Weighted clusters for the spin-1 bilinear-biquadratic model on the pendant-spin hyperoctagon lattice, J = (1, 1), b = −2

Spins 1 sit on the infinite hyperoctagon lattice with one extra site hanging from every site. Its 3D cell has eight sites (A1 to A4, B1 to B4), and A3(0,1,0) is A3 shifted by (0,1,0) cells. Each cell's ten bonds form two symmetry classes:
class 1, J₁ = 1: A1–A2, A1–A3(0,1,0), A1–A4(−1,0,−1), A2–A3, A2–A4(−1,0,0), A3–A4 (making a connected net)
class 2, J₂ = 1: A1–B1, A2–B3, A3–B2, A4–B4 (to the pendant sites, making dimers)
H = Σ J [Sᵢ·Sⱼ + b (Sᵢ·Sⱼ)²] counts each bond once, with b = −2 and ħ = 1. Bound the ground-state energy per site, e.

Bounds are rounded outwards (lower ones down, upper ones up). Unless stated otherwise, gaps and percentages come from the printed numbers.

Let c₁, c₂ be the means of ⟨S·S⟩ over each class and q₁, q₂ those of ⟨(S·S)²⟩ over each class. Then e = 0.75 c₁ + 0.5 c₂ − 1.5 q₁ − q₂. One bond has S·S = −2, −1, 1 at total spin 0, 1, 2, with levels −10, −3, −1. Term by term, e ≥ −(5/4) × 10 = −12.5000.

Any state bounds e from above. These repeat a unit along the given cell vectors, perhaps with commuting or disjoint gates on top, so that interval arithmetic can evaluate them on the infinite lattice.
optimized unit | repeated by | e ≤
16 unentangled spins | (1,1,0) (1,0,1) (0,1,1) | −6.25 + 10⁻⁶
two 8-site clusters | (1,1,0) (1,0,1) (0,1,1) | −7.2864
two 8-site clusters joined by four 3-site gates | (1,1,0) (1,0,1) (0,1,1) | −7.4099

For Anderson's cluster bound, spread one cell's total couplings, 6 for c₁, 4 for c₂, −12 for q₁ and −8 for q₂, over the matching terms in a cluster, to make an operator W. Averaged over its symmetry copies, ⟨W⟩ = 8e in the ground state, so e ≥ λ/8 for its lowest eigenvalue λ. The weights can be tuned, and other terms added with weights that cancel over equivalent places, since neither changes that average. These are six of 19 clusters tried with tuned weights, each the best trade-off of bound and simplicity in its size range, except V, picked as a weaker contrast:
I, A1 with three of its four neighbours: A1, B1, A3(0,1,0), A4(−1,0,−1)
II, A1 with its four neighbours: A1, B1, A2, A3(0,1,0), A4(−1,0,−1)
III, A1 with its four neighbours and two further sites: A1, A2, B1, A3(0,1,0), A4(−1,0,−1), B2(0,1,0), B4(−1,0,−1)
IV, A1 with its four neighbours and three further sites: A1, B1, A2, A3(0,1,0), A4(−1,0,−1), B3, B2(0,1,0), B4(−1,0,−1)
V, a class-1 bond with its six neighbours: A1, A2, B1, B3, A3, A3(0,1,0), A4(−1,0,0), A4(−1,0,−1)
VI, A1 with its four neighbours and five further sites: A1, A2, B1, A3(0,1,0), A4(−1,0,−1), B3, B2(0,1,0), B4(−1,0,−1), A3, A4(−1,0,0)

The table has certified lower bounds on e, with the number of free weights in brackets. The gap is from a row's best bound to the best trial state's energy, relative to 4.0766, that state's depth below the infinite-temperature energy −10/3.
cluster | sites | bonds by class | equal weights | tuned weights | added pair terms | added four-site terms | gap | seconds
I | 4 | 2+1 | −8.1707 | none free | none free | none free | 19% | <0.1
II | 5 | 3+1 | −7.8915 | none free | none free | none free | 12% | <0.1
III | 7 | 3+3 | −8.2534 | −7.7876 (4) | −7.7722 (12) | −7.7714 (29) | 8.9% | 1
IV | 8 | 3+4 | −8.1549 | −7.7789 (2) | −7.7704 (4) | none free | 8.8% | 1
V | 8 | 5+2 | −7.9034 | −7.8134 (2) | −7.7724 (6) | −7.7720 (11) | 8.9% | 0.9
VI | 10 | 5+4 | −8.0898 | −7.7097 (8) | −7.6346 (32) | not run | 5.5% | 41
On VI, tuned weights close 56% of the gap from −8.0898 and added pair terms 11%.

Number the sites of VI from 1 to 10. Each row's terms share its weight evenly.
for | terms | equal weight | mean in a ground state of that W | tuned weight
c₁ | 1–2 | 1.2 | −0.571 | 2.8
c₁ | 1–4, 1–5 | 2.4 | −0.674 | 3.2
c₁ | 2–9, 2–10 | 2.4 | −1.250 | 0
c₂ | 1–3 | 1 | −1.613 | 2.9
c₂ | 2–6 | 1 | −1.058 | 1.8
c₂ | 4–7, 5–8 | 2 | −1.845 | −0.7
q₁ | 1–2 | −2.4 | 1.848 | −3.5
q₁ | 1–4, 1–5 | −4.8 | 2.016 | −5.3
q₁ | 2–9, 2–10 | −4.8 | 2.671 | −3.2
q₂ | 1–3 | −2 | 3.270 | −4.4
q₂ | 2–6 | −2 | 2.383 | −2
q₂ | 4–7, 5–8 | −4 | 3.703 | −1.6
Equal weights let q₂ be 2.383 on 2–6 but 3.703 on the equivalent 4–7. Tuning gives these two terms the weights −2.0 and −0.80, and both means become 3.165 in a mixture of the tuned W's lowest states. For total Sᶻ = 0, 1, 2, 3, 4, W's lowest levels are −61.6784, −61.6784, −61.6784, −60.7197, −60.1751, and no other sector goes below the least of them. With these rounded weights, interval Cholesky factorization proves W ≥ −61.6785, so e ≥ −7.7099. The table's −7.7097 comes from a separate certificate, with the weights tuned to seven decimals.

That optimum still tells apart operators that the lattice makes equivalent. Added terms equalize the sets (a), (b) and (c) in turn, each the best of up to four tried, using nine of the 24 further free weights.
set | added terms | mean just before its turn | weight
(a) | S·S on 2–7, 2–8 | −0.559 | 3.41
(a) | S·S on 3–9, 3–10 | −0.688 | −1.26
(a) | S·S on 4–6, 5–6 | −0.695 | −2.05
(a) | S·S on 4–8, 5–7 | −0.735 | −0.1
(b) | S·S on 1–9, 1–10 | 0.513 | 0.01
(b) | S·S on 2–4, 2–5 | 0.540 | −1.62
(b) | S·S on 4–5 | 0.577 | 0.25
(b) | S·S on 9–10 | 0.953 | 1.36
(c) | (S·S)² on 1–9, 1–10 | 1.184 | 0.35
(c) | (S·S)² on 2–4, 2–5 | 1.188 | −1.02
(c) | (S·S)² on 4–5 | 1.232 | 0.16
(c) | (S·S)² on 9–10 | 1.480 | 0.51
The twelve earlier weights are now 2.19, 0.67, 3.14, 1, 3.56, −0.56, −3.88, −1.86, −6.26, −1.41, −5.6, −0.99. With this rounding, W ≥ −61.1210, so e ≥ −7.6402, a gain of 0.0697. With unrounded weights, the three steps bring 38%, 41% and 21% of the gain. The table's −7.6346 comes from a separate certificate, with all 32 free weights tuned to seven decimals.

The best lower bound is the table's entry for VI with added pair terms, whose certificate isn't printed. So −7.6346 ≤ e ≤ −7.4099, which is 1.1599 to 1.3846 below the unentangled state's −6.25. Diagonalizing 8 sites with periods (1,0,0) (0,1,0) (0,0,1) gives an uncertified −7.4195.
uncertified mean | optimum of cluster VI | best trial state | difference × coefficient in e
c₁ | −0.7524 | −0.5758 | 0.1325
c₂ | −1.6221 | −1.7004 | −0.0392
q₁ | 2.0133 | 1.8368 | 0.2648
q₂ | 3.2392 | 3.3726 | −0.1334
The last column adds up to 0.2247, which is cluster VI's gap.

Retuning cluster IV, without added terms, at other values of b gives these bounds, beside its uncertified means:
b | e ≥ | c₁ | c₂ | q₁ | q₂
−3.5 | −12.5664 | −0.76 | −1.56 | 2.12 | 3.23
−3 | −10.9661 | −0.79 | −1.57 | 2.12 | 3.21
−2.5 | −9.3697 | −0.82 | −1.57 | 2.13 | 3.18
−1.5 | −6.1967 | −0.92 | −1.56 | 2.15 | 3.07
−1 | −4.6285 | −0.99 | −1.54 | 2.17 | 2.98
0 | −1.5884 | −1.16 | −1.44 | 2.17 | 2.58
Used as a trial state at another b, the original ground state has energy e + (0.75 q₁ + 0.5 q₂)(b + 2), which can't be below that row's bound. Since e ≤ −7.4099, b = 0 gives 0.75 q₁ + 0.5 q₂ ≥ (−1.5884 + 7.4099)/2 ≥ 2.910 and b = −3.5 gives 0.75 q₁ + 0.5 q₂ ≤ (−12.5664 + 7.4099)/(−1.5) ≤ 3.438.